Sharing out the kinetic energy in H₇⁶⁺ as a piece of the triangular lattice

Nuclei 1–7, each of charge 1, are fixed in the xy plane at (0,0), (2,0), (3,1), (4,2), (5,1), (6,0) and (8,0), with x in units of 0.25 and y in units of 0.25√3. An electron in ℝ³, at distances r₁, …, r₇ from them, has H = −½Δ − 1/r₁ − … − 1/r₇ in atomic units. How well do fragments of fewer than 7 nuclei bound its ground energy E from below?

Bounds are rounded outwards (lower ones down, upper ones up). Gaps, and the percentages of them closed, come from the printed bounds.

The point group C₂v makes the sites within {1,7}, {2,6} and {3,5} equivalent. The distances are
site | to 1 | to 2 | to 3 | to 4 | to 5 | to 6 | to 7
1 | 0 | 0.5 | 0.866 | 1.32 | 1.32 | 1.5 | 2
2 | 0.5 | 0 | 0.5 | 1 | 0.866 | 1 | 1.5
3 | 0.866 | 0.5 | 0 | 0.5 | 0.5 | 0.866 | 1.32
4 | 1.32 | 1 | 0.5 | 0 | 0.5 | 1 | 1.32

If H is an average of Hamiltonians with charges on fewer sites, E is at least the average of their ground energies, since H's ground state is a trial state for each of these fragments. If each fragment's weight is shared among its images under C₂v, it's enough to match the total charges 2 on {1,7}, 2 on {2,6}, 2 on {3,5} and 1 on {4}. Single atoms do best with charge 7 each and the weights 2/7, 2/7, 2/7 and 1/7, which gives E ≥ −24.5. For more sites, a search with linear programs picks weights, and charges in steps of 0.5. Beyond pairs it skips some sets of sites, favouring the most spread out. Pairs are certified in spheroidal coordinates, larger fragments by Birman–Schwinger.

With nearest-neighbour pairs:
−½Δ − 3.5/r₁ − 3.5/r₂ (sites 0.5 apart) ≥ −14.34, weight 4/7
−½Δ − 3.5/r₃ − 3.5/r₄ (sites 0.5 apart) ≥ −14.34, weight 2/7
−½Δ − 3.5/r₃ − 3.5/r₅ (sites 0.5 apart) ≥ −14.34, weight 1/7
The charges add up: (4/7)(3.5) = 2 on {1,7}; (4/7)(3.5) = 2 on {2,6}; (2/7)(3.5) + (1/7)(7) = 2 on {3,5}; (2/7)(3.5) = 1 on {4}. So E ≥ −(4/7)(14.34) − (2/7)(14.34) − (1/7)(14.34) ≥ −14.34.

With all pairs:
−½Δ − 3.5/r₁ − 3.5/r₅ (sites 1.32 apart) ≥ −9.16, weight 4/7
−½Δ − 3.5/r₂ − 3.5/r₄ (sites 1 apart) ≥ −10.38, weight 2/7
−½Δ − 3.5/r₂ − 3.5/r₆ (sites 1 apart) ≥ −10.38, weight 1/7
The charges add up: (4/7)(3.5) = 2 on {1,7}; (2/7)(3.5) + (1/7)(7) = 2 on {2,6}; (4/7)(3.5) = 2 on {3,5}; (2/7)(3.5) = 1 on {4}. So E ≥ −(4/7)(9.16) − (2/7)(10.38) − (1/7)(10.38) ≥ −9.69.

With triples:
−½Δ − 2/r₁ − 1.5/r₃ − 2/r₅ (sites 0.866, 1.32, 0.5 apart) ≥ −6.65, weight 1/8
−½Δ − 2.5/r₁ − 1.5/r₃ − 2.5/r₅ ≥ −8.33, weight 1/4
−½Δ − 2/r₁ − 2.5/r₃ − 3/r₇ (sites 0.866, 2, 1.32 apart) ≥ −8.02, weight 9/40
−½Δ − 2.5/r₂ − 2.5/r₄ − 2.5/r₆ (sites 1, 1, 1 apart) ≥ −9.33, weight 2/5
The charges add up: (1/8)(2) + (1/4)(2.5) + (9/40)(5) = 2 on {1,7}; (2/5)(5) = 2 on {2,6}; (1/8)(3.5) + (1/4)(4) + (9/40)(2.5) = 2 on {3,5}; (2/5)(2.5) = 1 on {4}. So E ≥ −(1/8)(6.65) − (1/4)(8.33) − (9/40)(8.02) − (2/5)(9.33) ≥ −8.46.

With quadruples:
−½Δ − 0.5/r₁ − 2/r₂ − 2.5/r₄ − 2/r₆ (sites 0.5, 1.32, 1.5, 1, 1, 1 apart) ≥ −8.25, weight 2/35
−½Δ − 1/r₁ − 2/r₂ − 2.5/r₄ − 2.5/r₆ ≥ −9.53, weight 12/35
−½Δ − 1/r₁ − 2/r₃ − 1.5/r₅ − 1/r₆ (sites 0.866, 1.32, 1.5, 0.5, 0.866, 0.5 apart) ≥ −7.08, weight 1/35
−½Δ − 1.5/r₁ − 1.5/r₃ − 1.5/r₅ − 1/r₆ ≥ −6.45, weight 1/5
−½Δ − 1.5/r₁ − 2/r₃ − 1.5/r₅ − 2/r₇ (sites 0.866, 1.32, 2, 0.5, 1.32, 0.866 apart) ≥ −8.01, weight 13/35
The charges add up: (2/35)(0.5) + (12/35)(1) + (1/35)(1) + (1/5)(1.5) + (13/35)(3.5) = 2 on {1,7}; (2/35)(4) + (12/35)(4.5) + (1/35)(1) + (1/5)(1) = 2 on {2,6}; (1/35)(3.5) + (1/5)(3) + (13/35)(3.5) = 2 on {3,5}; (2/35)(2.5) + (12/35)(2.5) = 1 on {4}. So E ≥ −(2/35)(8.25) − (12/35)(9.53) − (1/35)(7.08) − (1/5)(6.45) − (13/35)(8.01) ≥ −8.21.

All 7 nuclei together, with 12 Sturmian shells each, give −7.9641 ≤ E ≤ −7.9605 in 2.1 s. Gaps are measured from −7.9605.
fragments | site sets tried | lower | gap/(−E) | previous gap closed | added time
atoms | 4 | −24.5 | 208% | – | –
nearest-neighbour pairs | 4 | −14.34 | 80% | 61% | 0.1 s
all pairs | 12 | −9.69 | 22% | 73% | 0.5 s
triples | 12 | −8.46 | 6.3% | 71% | 12 s
quadruples | 9 | −8.21 | 3.1% | 50% | 32 s

By weight, the chosen pairs are 1.18 apart, against 0.964 over all 21 pairs. Searching again without one pair and its equivalents takes −9.69 to −10.11 for {1,5}, −9.90 for {2,4} and −9.73 for {2,6}. The pair bound lets each fragment choose its own state, with these uncertified moments:
state | ⟨−½Δ⟩ | ⟨1/r⟩ at 1,7 | ⟨1/r⟩ at 2,6 | ⟨1/r⟩ at 3,5 | ⟨1/r⟩ at 4
{1,5}, charges 3.5, 3.5 | 5.36 | 2.07 | – | 2.07 | –
{2,4}, charges 3.5, 3.5 | 5.50 | – | 2.27 | – | 2.27
{2,6}, charges 3.5, 3.5 | 5.50 | – | 2.27 | – | –
all 7 | 2.8 | 0.995 | 1.53 | 2.03 | 1.62
On average they pay 5.42 of kinetic energy for 15.1 of attraction, where the real state pays 2.8 for 10.8.